Exactly solvable pieces for the SU(3) Heisenberg model on the star lattice, J = (1, 1)

SU(3) spins, each with three colours, sit on the infinite star lattice (3.12²). Its 2D cell has six sites (A1 to A6), and A6(0,−1) is A6 shifted by (0,−1) cells. Each cell's nine bonds form two symmetry classes:
class 1, J₁ = 1: A1–A2, A1–A3, A2–A3, A4–A5, A4–A6, A5–A6 (making triangles)
class 2, J₂ = 1: A1–A6(0,−1), A2–A4, A3–A5(−1,0) (making dimers)
H = Σ J Pᵢⱼ counts each bond once, and Pᵢⱼ swaps two sites' colours. Bound the ground-state energy per site, e.

Decimal bounds are rounded outwards (lower ones down, upper ones up). Gaps and percentages come from the printed numbers.

Let pₖ be the mean of ⟨P⟩ over class k. The classes have 1 and 1/2 bonds per site, so e = p₁ + (1/2)p₂. An operator inequality on a small piece, averaged over its symmetry copies, constrains p₁ and p₂ in any state. Minimizing e under such constraints gives a lower bound. A piece's sites are numbered as listed. The sum C of all swaps within a set equals Σ (column − row) over the boxes of its Young diagram, which has at most three rows, and subsets' diagrams combine by the Littlewood–Richardson rule. Diagrams are given by row lengths, in the order of the C terms.

Single bonds allow −1 ≤ p₁, p₂ ≤ 1, so e ≥ −3/2, with the optimum p = (−1, −1).

Stars.
(a) On the three-arm star {A1, A2, A3, A6(0,−1)}, P₁₂+P₁₃+P₁₄ = C(1…4) − C(2…4) has minimum −2, at [2,1,1] [2,1] (C = −2, 0), and next −1, at [3,1] [3] (C = 2, 3). Its bonds 1–2, 1–3 (class 1) and 1–4 (class 2) give 2p₁ + p₂ ≥ −2, which the last optimum's −3 violates.
By (a), e = (1/2)(2p₁ + p₂) ≥ −1, now at p = (−1/2, −1).

Simplices gain nothing, as p = (−1/2, −1) still satisfies the one inequality kept for these pieces: 3p₁ ≥ −3, from equal weights on the triangle {A1, A2, A3}.

Pieces with weighted inner bonds gain nothing, as p = (−1/2, −1) still satisfies all 3 inequalities kept for these pieces, which aren't listed here.

Trial states give upper bounds.
A group of n sites, antisymmetrized in n colours, has P = −1 inside. Between groups of n and m sites with s colours in common, ⟨P⟩ = s/(nm).
Colour {A1, A3} with 1,2, {A2, A4} with 2,3 and {A5, A6} with 1,3, and repeat in every cell. Then p₁ = (2 × (−1) + 4 × 1/4)/6 = −1/6 and p₂ = (−1 + 2 × 1/4)/3 = −1/6, so e ≤ −1/4 = −0.25.
Colour {A1, A2, A3} with 1,2,3 and {A4, A5, A6} with 1,2,3, and repeat in every cell. Then p₁ = −1 and p₂ = 1/3, so e ≤ −5/6 < −0.8333.
Random colours have e = 1/2, and the second state gains 4/3 on that.

Each row keeps the pieces above it, except in the last column. Gaps run from the exact fractions above to the −5/6 of the second state, relative to that gain.
pieces added | inequalities kept for these pieces (the strongest for each left side) | e ≥ | gap | e ≥ from these and single bonds
single bonds | 4 | −1.5000 | 50% | −1.5000
stars | 3 | −1.0000 | 13% | −1.0000
simplices | 1 | −1.0000 | 13% | −1.5000
pieces with weighted inner bonds | 3 | −1.0000 | 13% | −1.5000
Of the inequalities kept in all rows together, five aren't printed above, as no bound in the table needs them.

So −1.0000 ≤ e ≤ −0.8333. With e ≤ −5/6, single bonds and the lettered inequalities force p₁ ≤ −0.333; p₂ ≤ 0.334. Separable pairs have p₁ ≥ 0, so there are entangled bonds in class 1.

Varying J₂ alone needs no new inequality. The bound is then a broken line:
J₂ | optimal p | e ≥
0 to 1 | (−1, 0) | −1
1 to 2 | (−1/2, −1) | −1/2 − (1/2)J₂